An entropy bound for a polygonal well

(a) A particle in the plane has H = −∇² + N² (ħ²/2m = 1), where N = max[|−3x|, |−x − 3y|, |2x − y|]. Enclose its lowest energy E₀.
(b) As in (a), with N = max[|y − 4x|, |−x − 3y|].
(c) As in (a), with N = max[|y − 6x|, |−x − 3y|].

Bounds are rounded outwards (lower ones down, upper ones up). Percentage gaps come from the rounded numbers as printed.

(a) Cut the polygon N ≤ 1 into triangles from the origin, which come in opposite pairs. Half of the polygon's sides are
  −3x = 1 from (−1/3, 1/3) to (−1/3, −2/9): area 5/54, |∇N|² = 9
  −x − 3y = 1 from (−1/3, −2/9) to (2/7, −3/7): area 13/126, |∇N|² = 10
  2x − y = 1 from (2/7, −3/7) to (1/3, −1/3): area 1/42, |∇N|² = 5
So its area is A = 2(5/54 + 13/126 + 1/42) = 83/189, and |∇N|² has the mean μ = 2(5/6 + 65/63 + 5/42)/(83/189) = 750/83.

The logarithmic Sobolev inequality and Gibbs's principle give βE₀ ≥ 2 + ln(πβ/Z) for every β > 0, where Z = ∫exp(−βN²) = A/β. The best β makes the right side 2. The logarithmic Sobolev bound is E₀ ≥ 2√(π/A) = 2√(189π/83) = 6√1743·√π/83 > 5.34.

A maximum exceeds an average, so N² ≥ (1/2)(−3x)² + (1/2)(−x − 3y)² = 5x² + 3xy + 9y²/2. With that oscillator's matrix M, E₀ ≥ √(tr M + 2√det M) = √(19/2 + 2√(81/4)) = √74/2 > 4.30, which is worse.

The state exp(−aN²/2) has the energy μa + 1/a. The best width of the trial state gives E₀ ≤ 2√μ = 2√(750/83) = 10√2490/83 < 6.02.

So 5.34 ≤ E₀ ≤ 6.02, a gap of 11% of the upper bound. A grid gives about 5.48 (uncertified).

(b) Half of the polygon's sides are
  y − 4x = 1 from (−2/13, 5/13) to (−4/13, −3/13): area 1/13, |∇N|² = 17
  −x − 3y = 1 from (−4/13, −3/13) to (2/13, −5/13): area 1/13, |∇N|² = 10
So its area is A = 2(1/13 + 1/13) = 4/13, and |∇N|² has the mean μ = 2(17/13 + 10/13)/(4/13) = 27/2.

The logarithmic Sobolev bound is E₀ ≥ 2√(π/A) = 2√(13π/4) = √13·√π > 6.39.

A maximum exceeds an average, so N² ≥ (2/3)(y − 4x)² + (1/3)(−x − 3y)² = 11x² − 10xy/3 + 11y²/3. With that oscillator's matrix M, E₀ ≥ √(tr M + 2√det M) = √(44/3 + 2√(338/9)) = √(44/3 + 26√2/3) > 5.18, which is worse.

The best width of the trial state gives E₀ ≤ 2√μ = 2√(27/2) = 3√6 < 7.35.

So 6.39 ≤ E₀ ≤ 7.35, a gap of 13% of the upper bound. A grid gives about 6.57 (uncertified).

(c) Half of the polygon's sides are
  y − 6x = 1 from (−2/19, 7/19) to (−4/19, −5/19): area 1/19, |∇N|² = 37
  −x − 3y = 1 from (−4/19, −5/19) to (2/19, −7/19): area 1/19, |∇N|² = 10
So its area is A = 2(1/19 + 1/19) = 4/19, and |∇N|² has the mean μ = 2(37/19 + 10/19)/(4/19) = 47/2.

The logarithmic Sobolev bound is E₀ ≥ 2√(π/A) = 2√(19π/4) = √19·√π > 7.72.

A maximum exceeds an average, so N² ≥ (3/4)(y − 6x)² + (1/4)(−x − 3y)² = 109x²/4 − 15xy/2 + 3y². With that oscillator's matrix M, E₀ ≥ √(tr M + 2√det M) = √(121/4 + 2√(1083/16)) > 6.83, which is worse.

The best width of the trial state gives E₀ ≤ 2√μ = 2√(47/2) = √94 < 9.70.

So 7.72 ≤ E₀ ≤ 9.70, a gap of 20% of the upper bound. A grid gives about 8.38 (uncertified).